Two-dimensional OH⁸⁺ at a bond length of 0.6, odd in x: a short moment bootstrap, with its complete proof

An electron moves in the xz plane around two fixed nuclei on the z axis: A, of charge 8, at z = −0.3, and B, of charge 1, at z = 0.3. Its distances are a from A and b from B. E is the lowest level that is odd in x. In atomic units, without the constant Coulomb energy between A and B,
  H = −∇²/2 + V, with V = −8/a − 1/b.
A large variational calculation gives E ≈ −15.7895 (computed), and the continuum for this symmetry starts at 0. The task is to bound E from below without a basis set, by a proof that can be checked by hand.

Use the elliptic coordinates λ = 5(a + b)/3 and μ = 5(a − b)/3, and let p = λ² − μ², so that λ ≥ 1, −1 ≤ μ ≤ 1 and V = 70μ/(3p) − 30λ/p. The lowest state is unique and has no nodes beyond those that its symmetry forces, so it is χ times a function of λ and μ, where χ = x. As ∇²χ = 0, ∇²(χf) = χΔf, where Δf = ∇²f + 2∇χ·∇f/χ. Then
  |∇λ|² = 100(λ² − 1)/(9p), |∇μ|² = 100(1 − μ²)/(9p), ∇λ·∇μ = 0, Δλ = 100λ/(3p), Δμ = −100μ/(3p).

Let ψ be the lowest state, ⟨X⟩ the mean of X with weight |ψ|², and g = ∇ ln(ψ/χ). For any function f, ⟨f(H − E)⟩ = 0, which after integrating by parts reads
  ⟨f|g|²/2 + f(V − E) − Δf/4⟩ = 0.
For any vector field Y, integrating by parts gives
  ⟨Y·g + div Y/2⟩ = 0,
where div includes the weight |χ|², so that div(h∇v) = ∇h·∇v + hΔv. Here Y and ∇f must stay bounded near the charges, have no jumps, and grow at most like a power, so that no boundary term is left. The bootstrap keeps a few of these identities, forgets that they come from a wave function, and allows any probability distribution of the configuration and of g that satisfies them. The bound is the lowest energy of any allowed distribution. An identity that this distribution already satisfies can't improve it alone. One that it violates may not either, if other distributions tie with it. To prove a bound, add the identities with multipliers, so that f and Y become sums. Completing the square in g gives
  ⟨f(V − E) − Δf/4 + div Y/2 − |Y|²/(2f)⟩ ≤ 0, provided that f ≥ 0.
So if the function in these brackets is nowhere negative with E₀ in place of E, then (E − E₀)⟨f⟩ ≥ 0, and E ≥ E₀. “Proved” means that this was verified rigorously for all configurations by Bernstein subdivision. Proved bounds are rounded outwards. Limits are for ε → 0⁺, and a vanishing probability can still add to a mean that is large there. The distributions are rounded, so they meet even the kept identities only to within about 3% of their terms.

Each round scans a list of 18 simple identities for single additions, taking each f with its matching Y. It also looks for groups, by adding all the identities up to some degree and, if they gain, dropping the least useful in turn. It sets aside additions that gain too little, are numerically doubtful, or would bring more than 6 new identities or 9 in all. Of the rest it keeps the one with the largest estimate of ln(old gap/new gap)/(n + 1), even if another has a better bound. Here n is the number of identities added, and the gap is to the computed E. Any other additions shown are picked afterwards, and only if their bounds are worse and don't nearly tie. The tests on the distributions also come afterwards, and play no part in the choice.

Start with (1) and (2):
  (1) f = 1: ⟨|g|²⟩/2 + 70⟨μ/p⟩/3 − 30⟨λ/p⟩ − E = 0.
  (2) Y = ∇λ: ⟨∇λ·g⟩ + 50⟨λ/p⟩/3 = 0.
With f = 1 and Y = 3.2∇λ, E ≥ −57 is proved.
The allowed distribution with the lowest energy is about this one (computed), which no wave function has:
  probability 1 at λ = 1/ε + 1, μ = 0 (far away, in the midplane), with g = −3.2∇λ
  probability 4.3ε at λ = 1, μ = ε − 1 (at A), with g = −3.2∇λ

Round 1. Some of the candidate identities, tested on this distribution with E = −57:
  (3) Y = ∇μ: ⟨∇μ·g⟩ − 50⟨μ/p⟩/3 = 0.
    Here the left side is 0 + 35.8 ≈ 35.8.
  (4) f = μ: ⟨μ|g|²⟩/2 + 25⟨μ/p⟩/3 − 30⟨λμ/p⟩ + 70⟨μ²/p⟩/3 − E⟨μ⟩ = 0.
    Here the left side is 0 − 17.9 + 64.5 + 50.2 + 0 ≈ 96.8.
  (5) Y = μ∇λ: ⟨μ∇λ·g⟩ + 50⟨λμ/p⟩/3 = 0.
    Here the left side is 0 − 35.8 ≈ −35.8.
  (6) f = λ: ⟨λ|g|²⟩/2 − 25⟨λ/p⟩/3 − 30⟨λ²/p⟩ + 70⟨λμ/p⟩/3 − E⟨λ⟩ = 0.
    Here the left side tends to +∞.
  (7) Y = λ∇λ: ⟨λ∇λ·g⟩ + 200⟨λ²/p⟩/9 − 50⟨1/p⟩/9 = 0.
    Here the left side tends to −∞.
  (8) Y = μ∇μ: ⟨μ∇μ·g⟩ + 50⟨1/p⟩/9 − 200⟨μ²/p⟩/9 = 0.
    Here the left side is 0 + 11.9 − 47.8 ≈ −35.9.
Adding identities to those kept so far would give (computed):
  (3): E ≥ −18.0
  (4) and (5): E ≥ −49.1
  (6) and (7): E ≥ −47.3
  (3) and (8): E ≥ −16.0
  (8): E ≥ −19.6
Keep (3) and (8). With f = 1 and Y = 1.66∇λ + (1.419 − 0.175μ)∇μ, E ≥ −16.04 is proved.
The allowed distribution with the lowest energy is about this one (computed), which no wave function has:
  probability 0.927 at λ = 1.55, μ = −0.67 (0.26 from A), with g = −1.66∇λ − 1.54∇μ
  probability 0.073 at λ = 1.55, μ = 1 (on the axis, 0.17 from B), with g = −1.66∇λ − 1.24∇μ

Round 2. Some of the candidate identities, tested on this distribution with E = −16.04:
  (4) as above.
    Here the left side is −8.0 − 2.2 + 12.4 + 6.2 − 8.8 ≈ −0.4.
  (5) as above.
    Here the left side is 6.88 − 6.87 ≈ 0.01.
  (9) f = μ²: ⟨μ²|g|²⟩/2 − 50⟨1/p⟩/9 + 200⟨μ²/p⟩/9 − 30⟨λμ²/p⟩ + 70⟨μ³/p⟩/3 − E⟨μ²⟩ = 0.
    Here the left side is 7.2 − 2.9 + 5.9 − 12.3 − 2.1 + 7.8 ≈ 3.6.
  (10) Y = μ²∇λ: ⟨μ²∇λ·g⟩ + 50⟨λμ²/p⟩/3 = 0.
    Here the left side is −6.86 + 6.85 ≈ −0.01.
  (11) Y = μ²∇μ: ⟨μ²∇μ·g⟩ + 100⟨μ/p⟩/9 − 250⟨μ³/p⟩/9 = 0.
    Here the left side is −2.01 − 2.95 + 2.52 ≈ −2.44.
Adding identities to those kept so far would give (computed):
  (4) and (5): E ≥ −15.928
  (9) and (10): E ≥ −15.895
  (11): E ≥ −15.889
Keep (11). The optimum is near f = 1 and Y = 1.65∇λ + (1.47 − 0.168μ − 0.065μ²)∇μ.
The search goes on, and adds identities in two more rounds. A short proof is then sought for each round in turn, from the last back, and this is the latest round that gives one. The best bound proved along the way, by Bernstein subdivision, is E ≥ −15.82, with f = 1 + 0.0026λ² − 0.14μ² and Y = (1.6163 + 0.031λ − 0.24μ²)∇λ + (1.486 − 0.289μ − 0.278μ²)∇μ.

No short proof is found for E₀ = −15.9 or −15.93, so settle for E₀ = −15.95. Try larger and larger scales for the multipliers, rounding them to whole numbers one at a time and optimizing the rest again. The shortest proof found has f = 80 and Y = 132∇λ + (117 − 14μ − 5μ²)∇μ. Then
  Δf = 0
  div Y = −100(14 − 396λ + 361μ − 56μ² − 25μ³)/(9p)
  |Y|² = 193600(λ² − 1)/p + 100(1 − μ²)(117 − 14μ − 5μ²)²/(9p)
  U = f(V − E₀) − Δf/4 + div Y/2 = 2(5742p − 25(14 + 36λ + 25μ − 56μ² − 25μ³))/(9p)
No term of f is negative, so it remains to show that 2fU ≥ |Y|². Multiply by D = 9(λ² − μ²), which is positive:
  2DU = −1400 − 3600λ − 2500μ + 22968λ² − 17368μ² + 2500μ³
  D|Y|² = −373500 − 327600μ + 1742400λ² − 1466300μ² + 341600μ³ + 99900μ⁴ − 14000μ⁵ − 2500μ⁶
  N = D(2fU − |Y|²) = 261500 − 288000λ + 127600μ + 95040λ² + 76860μ² − 141600μ³ − 99900μ⁴ + 14000μ⁵ + 2500μ⁶
N/(Df²) is lowest near λ = 1.6, μ = −0.48, so try simple squares, including some that are small there, along with factors that can't be negative in any configuration, and choose among them by linear programming:
  N = 20000(3 − 2λ)² + 20(1 + 2μ)²(1 − μ²)(1213 + 207μ²) + 600(8 − 5λ)² + 15280(1 + μ)²(1 − μ²)² + 3560 + 40λ² + 15220μ² + 3780μ⁶
In the final forms, every term is a product of squares and of factors that are nonnegative in the allowed ranges, so N ≥ 0 everywhere, and E ≥ −15.95.